Free energy of a mixed-spin Heisenberg cluster of six sites

Quantum spins a, c, d, e, f of size 3/2 and b of size 1/2 have H = ΣJ S·S′ = a·b + b·c + b·d + b·e + b·f + 2 (a·e + c·d + d·e). With ħ and Boltzmann's constant 1, bound F = −T ln Z at T = 5.

Bounds are rounded outwards (lower ones down, upper ones up), and the gaps between them come from the printed numbers.

There are 4⁵ × 2 = 2048 states. With X = S(S + 1) = 15/4 and 3/4, the means mₙ of Hⁿ over them are m₁ = 0, m₂ = ΣJ²XX′/3 = (5×(3/4)×(15/4) + 3×4×(15/4)²)/3 = 975/16 and, with three triangles, abe, bcd and bde, m₃ = (2/3)ΣΠ(JX) − ΣJ³XX′/6 = (2/3)(3×675/32) − (5625/16)/6 = −525/32. Exact integer traces give the next ones as 2403765/256, −1796025/256, 8256310755/4096.

Adding angular momenta, b·(a + c + d + e + f) ≥ −17/4, 2 e·(a + d) ≥ −12 and 2 c·d ≥ −15/2, so H ≥ −95/4. Parallel spins give the ceiling 69/4.

Z/2048 is the mean over the spectrum of φ(x) = exp(−(1/5)x), whose derivatives alternate in sign. A Gauss, Radau or Lobatto rule replaces the spectrum by a few weighted nodes with the same first K moments. It fixes none, one or both of those two ends as nodes, and the others are the roots of an orthogonal polynomial. By Hermite's remainder it overestimates Z if it has a node at −95/4, and otherwise underestimates it.
K = 2: Radau gives (39/400) φ(−95/4) + (361/400) φ(195/76) ≈ 11.27 + 0.54, so F ≥ −50.468.
   Radau gives 0.8300 φ(−325/92) + (325/1912) φ(69/4) ≈ 1.6824 + 0.0054, so F ≤ −40.740.
K = 3: Lobatto gives (51/1124) φ(−95/4) + 0.8392 φ(−135/124) + (175/1516) φ(69/4) ≈ 5.2445 + 1.0433 + 0.0037, so F ≥ −47.320.
   Gauss, from the roots of 208x² + 56x − 12675, gives 0.4914 φ(−7.942) + 0.5086 φ(7.673) ≈ 2.4058 + 0.1096, so F ≤ −42.735.
K = 4: Radau, from the roots of 103320x² − 431986x − 5116305, gives 0.018602 φ(−95/4) + 0.60035 φ(−5.2504) + 0.38105 φ(9.4315) ≈ 2.150 + 1.716 + 0.058, so F ≥ −44.959.
   Radau, from the roots of 2460x² + 17033x − 92075, gives 0.314029 φ(−10.4915) + 0.6240 φ(3.568) + 0.06193 φ(69/4) ≈ 2.5601 + 0.3057 + 0.0020, so F ≤ −43.390.
K = 5: Lobatto, from the roots of x² + 2.85976x − 41.8536, gives 0.0091988 φ(−95/4) + 0.41645 φ(−8.0554) + 0.5255 φ(5.196) + 0.04886 φ(69/4) ≈ 1.0632 + 2.0857 + 0.1859 + 0.0016, so F ≥ −44.148.
   Gauss, from the roots of x³ + 0.614955x² − 153.922x − 21.0676, gives 0.190814 φ(−12.6505) + 0.60409 φ(−0.13681) + 0.2051 φ(12.17) ≈ 2.3956 + 0.6208 + 0.0180, so F ≤ −43.673.
K = 6: Radau, from the roots of x³ − 4.654x² − 131.9x + 239.9, gives 0.004756 φ(−95/4) + 0.27922 φ(−10.342) + 0.5640 φ(1.751) + 0.1520 φ(13.24) ≈ 0.550 + 2.209 + 0.397 + 0.011, so F ≥ −43.888.
   Radau, from the roots of x³ + 9.7430x² − 90.720x − 362.72, gives 0.11760 φ(−14.311) + 0.501271 φ(−3.2443) + 0.345975 φ(7.8124) + 0.0351525 φ(69/4) ≈ 2.058 + 0.959 + 0.073 + 0.001, so F ≤ −43.765.

Twenty traces took 2 s. Gaps are relative to −T ln 2048 − F, which is 5.67 at the last row's midpoint, and K = 11 is skipped.
K | F ≥ | F ≤ | gap
6 | −43.888 | −43.765 | 2.2%
7 | −43.817 | −43.789 | 0.49%
8 | −43.8015 | −43.7959 | 0.099%
9 | −43.7983 | −43.7972 | 0.019%
10 | −43.79765 | −43.79748 | 0.0030%
12 | −43.7975330 | −43.7975293 | 6.5×10⁻⁵%
For the lower bound at K = 6, the bond-by-bond floor −115/4 gives −43.957, and the floor −19.62 from a certified diagonalization gives −43.841.

The susceptibility has χT = tr M²e^(−H/T)/Z, with M = ΣSᶻ. The same rules bound that trace, on the spectrum weighted by M², and it is divided by the opposite bound on Z. The mean of M² over all states is ΣX/3 = 13/2, that of M²H is (2/9)ΣJXX′ = 175/8, and higher powers of H give 15125/32, 467815/128, 41026005/512, 1659081655/2048. With K = 12:
T | F ≥ | F ≤ | χT ≥ | χT ≤
20 | −154.014 | −154.013 | 5.505 | 5.506
10 | −79.249 | −79.248 | 4.706 | 4.707
5 | −43.798 | −43.797 | 3.600 | 3.601
5/2 | −28.588 | −28.585 | 2.504 | 2.512
5/4 | −23.11 | −22.81 | 1.36 | 2.50